Proving the ground-state spin of a seven-site cluster with 13 bonds as a site energy varies

The seven sites have one orbital each, and the 13 bonds are 1–2–3–4–5–6, 1–4, 1–7, 2–4, 2–6, 3–5, 3–6, 3–7 and 5–7. The Hamiltonian is H = −t Σ hᵢⱼ + U Σ nᵢ↑nᵢ↓, where hᵢⱼ = Σσ (c†ᵢσ cⱼσ + h.c.) hops along a bond. Here t = −1 and U = 4, so energies are in units of |t|.

Let H(λ) be this Hamiltonian with the energy of site 6 lowered by λ. E(S) is the finite model's lowest energy with six electrons and total spin S. Which spin is lowest at each point of 0 ≤ λ ≤ 1.5?

Lower bounds are rounded down, intervals where the spin is proved are rounded inwards, and those that contain a crossing outwards. Percentages come from the printed intervals.

Values on a grid prove nothing in between, but each E is a minimum of functions linear in λ, and so is concave. It therefore lies above the chord through any two lower bounds, between their points, and below the straight line ⟨H(λ)⟩ of any one trial state, whose slope is that state's occupation of the shifted sites, with a minus sign. The lower bounds below come from verified Cholesky factorizations (the numbers of multiplets are 490 for S = 0 and 588 for S = 1; 1.0 s in all), and the lines from the lowest state at each point, rounded upwards.

λ | E(0) ≥ | line above E(0) | E(1) ≥ | line above E(1) | other spins ≥
0 | −6.3381 | −6.338 − 0.8156λ | −6.3577 | −6.3576 − 0.8497λ | −5.0806
0.5 | −6.7894 | −6.297 − 0.9847λ | −6.8030 | −6.338 − 0.9297λ | −5.5108
0.7 | −6.9914 | −6.2686 − 1.0323λ | −6.9919 | −6.3199 − 0.9599λ | −5.6937
0.8 | −7.0956 | −6.2537 − 1.0522λ | −7.0887 | −6.3087 − 0.9748λ | −5.7873
1.5 | −7.8740 | −6.1201 − 1.1692λ | −7.8080 | −6.1857 − 1.0814λ | −6.4808

The lines above E(0) from λ = 0.8 and 1.5 meet at λ ≈ 1.1419, at a height of −7.4552. The nearest rival chord, under E(1), is at −7.4400 there and clears both ends too, so S = 0 on that whole interval. Between λ = 0.5 and 0.7, the chord under E(0) minus the line −6.338 − 0.9297λ above E(1) goes from 0.01345 to −0.00261, which gives S = 1 from 0.5 up to 0.667. Between λ = 0.8 and 0.7, the chord under E(1) minus the line −6.2537 − 1.0522λ above E(0) goes from 0.00676 to −0.00166, which gives S = 0 from 0.8 down to 0.720. The points were chosen one at a time, each near the middle of a long stretch that was still open. Using every interval's chords and the lines from its two ends, they decide this much:

point added | proved | share of the range left open
0 and 1.5 | S = 1 on (0, 0.11); S = 0 on (1.18, 1.5) | 71%
0.5 | S = 1 on (0, 0.58); S = 0 on (1.1, 1.5) | 35%
0.8 | S = 1 on (0, 0.64); S = 0 on (0.74, 1.5) | 6.7%
0.7 | S = 1 on (0, 0.705); S = 0 on (0.711, 1.5) | 0.40%

The triplet and the singlet cross somewhere in 0.705 ≤ λ ≤ 0.711. At λ = 0.7 their lines' slopes are −0.9599 and −1.0323, so raising λ favours the singlet.